An angle-dependent inverse-square term in three dimensions

(a) In polar coordinates in three dimensions, let K = −∇² + r² + V(θ)/r² with V = −(1/4) cos θ − (1/4) cos²θ (ħ²/2m = 1). Decide whether K is bounded below, and if so enclose its lowest energy E₀.
(b) As in (a), with V = −2 cos θ − (1/4) cos²θ.
(c) As in (a), with V = −9 cos θ − (1/4) cos²θ.

Bounds are rounded outwards (lower ones down, upper ones up). Gaps and percentages come from the rounded numbers as printed.

(a) Let Λ be the lowest level of the angular operator H = L² + V. The radial problem has Λ/r², so by Hardy's inequality K is bounded below if Λ > −1/4, and not if Λ < −1/4. The ground state of H has no node, so work among functions of θ alone. The angular Laplacian is Δψ = ψ″ + ψ′ cot θ, with weight sin θ. With c = cos θ ∈ [−1, 1], V = −c²/4 − c/4.

For real W(θ), integrating ‖ψ′ + Wψ‖² by parts gives H = A†A + U, with A = d/dθ + W and U = V + div W − W², where div W = W′ + W cot θ. As A†A ≥ 0, Λ ≥ inf U, and a number lies under U if the difference can be written with no negative term. With W = (bc + a) sin θ, U = b²c⁴ + 2abc³ + (a² − b² + 3b − 1/4)c² + (−2ab + 2a − 1/4)c − a² − b, and inf U is largest near a = 0.129 and b = 0.0795. For W = (2c/25 + 13/100) sin θ,
  div W = 6c²/25 + 13c/50 − 2/25 and W² = −4c⁴/625 − 13c³/625 − 21c²/2000 + 13c/625 + 169/10000
  U = 4c⁴/625 + 13c³/625 + c²/2000 − 27c/2500 − 969/10000
  U + 1/10 = (c + 1)[(c − 3/8)²(4c/625 + 12/625) + (1/2500)(1 − c)] ≥ 0
so Λ ≥ −1/10 = −0.1.

Take ψ = 1 + c/8 + c²/24, so that ψ′ = (−c/12 − 1/8) sin θ. Averaging over the normalized measure, ⟨cⁿ⁺²⟩/⟨cⁿ⟩ = (n + 1)/(n + 3) and odd moments vanish, so ⟨c²⟩ = 1/3, ⟨c⁴⟩ = 1/5 and ⟨c⁶⟩ = 1/7. Then
  norm = ⟨c⁴/576 + c³/96 + 19c²/192 + c/4 + 1⟩ = 1/2880 + 19/576 + 1 = 31/30
  kinetic = ⟨−c⁴/144 − c³/48 − 5c²/576 + c/48 + 1/64⟩ = −1/720 − 5/1728 + 1/64 = 49/4320
  potential = ⟨−c⁶/2304 − 7c⁵/2304 − 7c⁴/256 − 67c³/768 − 5c²/16 − c/4⟩ = −1/16128 − 7/1280 − 5/48 = −4423/40320
and Λ ≤ (49/4320 − 4423/40320)/(31/30) < −0.09518.

So K is bounded below. Its Friedrichs extension has E₀ = 2(1 + √(Λ + 1/4)), which increases with Λ: E₀ ≥ 2(1 + √(3/20)) = 2 + √15/5 > 2.77459 and E₀ ≤ 2(1 + √(19351/124992)) < 2.78694.

So 2.77459 ≤ E₀ ≤ 2.78694, a gap of 0.44% of E₀ itself. Numerically (uncertified) E₀ ≈ 2.786804. On the same scale the lower bound misses it by 0.44%, and the upper by 0.0049%.

(b) With c = cos θ ∈ [−1, 1], V = −c²/4 − 2c.

With W = (bc + a) sin θ, U = b²c⁴ + 2abc³ + (a² − b² + 3b − 1/4)c² + (−2ab + 2a − 2)c − a² − b, and inf U is largest near a = 0.879 and b = −0.0958. For W = (7/8 − 3c/32) sin θ,
  div W = −9c²/32 + 7c/4 + 3/32 and W² = −9c⁴/1024 + 21c³/128 − 775c²/1024 − 21c/128 + 49/64
  U = 9c⁴/1024 − 21c³/128 + 231c²/1024 − 11c/128 − 43/64
  U + 11/16 = (1 − c)[(81/1024)(c − 4/9)² + c²(39/512 − 9c/1024)] ≥ 0
so Λ ≥ −11/16 = −0.6875.

Take ψ = 1 + 15c/16 + 5c²/16, so that ψ′ = (−5c/8 − 15/16) sin θ. Averaging over the normalized measure, ⟨cⁿ⁺²⟩/⟨cⁿ⟩ = (n + 1)/(n + 3) and odd moments vanish, so ⟨c²⟩ = 1/3, ⟨c⁴⟩ = 1/5 and ⟨c⁶⟩ = 1/7. Then
  norm = ⟨25c⁴/256 + 75c³/128 + 385c²/256 + 15c/8 + 1⟩ = 5/256 + 385/768 + 1 = 73/48
  kinetic = ⟨−25c⁴/64 − 75c³/64 − 125c²/256 + 75c/64 + 225/256⟩ = −5/64 − 125/768 + 225/256 = 245/384
  potential = ⟨−25c⁶/1024 − 175c⁵/512 − 1585c⁴/1024 − 445c³/128 − 4c² − 2c⟩ = −25/7168 − 317/1024 − 4/3 = −8851/5376
and Λ ≤ (245/384 − 8851/5376)/(73/48) = −5421/8176 < −0.6630.

So −0.6875 ≤ Λ ≤ −0.6630, a gap of 5.9% of Λ's distance from the Hardy limit (0.414). Numerically (uncertified) Λ ≈ −0.66421. On the same scale the lower bound misses it by 5.6%, and the upper by 0.29%. As Λ < −1/4, K is unbounded below: shrinking a state sends its energy to −∞.

(c) With c = cos θ ∈ [−1, 1], V = −c²/4 − 9c.

With W = (bc + a) sin θ, U = b²c⁴ + 2abc³ + (a² − b² + 3b − 1/4)c² + (−2ab + 2a − 9)c − a² − b, and inf U is largest near a = 2.31 and b = −0.423. For W = (58/25 − 43c/100) sin θ,
  div W = −129c²/100 + 116c/25 + 43/100 and W² = −1849c⁴/10000 + 1247c³/625 − 2079c²/400 − 1247c/625 + 3364/625
  U = 1849c⁴/10000 − 1247c³/625 + 1463c²/400 − 1478c/625 − 12381/2500
  U + 547/100 = (1 − c)[(c − 2/3)²(16913/30000 − 1849c/10000) + (c − 38/75)² + 697/67500] ≥ 0
so Λ ≥ −547/100 = −5.47.

Take ψ = 1 + 3c + 2c², so that ψ′ = (−4c − 3) sin θ. Averaging over the normalized measure, ⟨cⁿ⁺²⟩/⟨cⁿ⟩ = (n + 1)/(n + 3) and odd moments vanish, so ⟨c²⟩ = 1/3, ⟨c⁴⟩ = 1/5 and ⟨c⁶⟩ = 1/7. Then
  norm = ⟨4c⁴ + 12c³ + 13c² + 6c + 1⟩ = 4/5 + 13/3 + 1 = 92/15
  kinetic = ⟨−16c⁴ − 24c³ + 7c² + 24c + 9⟩ = −16/5 + 7/3 + 9 = 122/15
  potential = ⟨−c⁶ − 39c⁵ − 445c⁴/4 − 237c³/2 − 217c²/4 − 9c⟩ = −1/7 − 89/4 − 217/12 = −850/21
and Λ ≤ (122/15 − 850/21)/(92/15) = −849/161 < −5.273.

So −5.470 ≤ Λ ≤ −5.273, a gap of 3.8% of Λ's distance from the Hardy limit (5.18). Numerically (uncertified) Λ ≈ −5.4342. On the same scale the lower bound misses it by 0.69%, and the upper by 3.1%. As Λ < −1/4, K is unbounded below: shrinking a state sends its energy to −∞.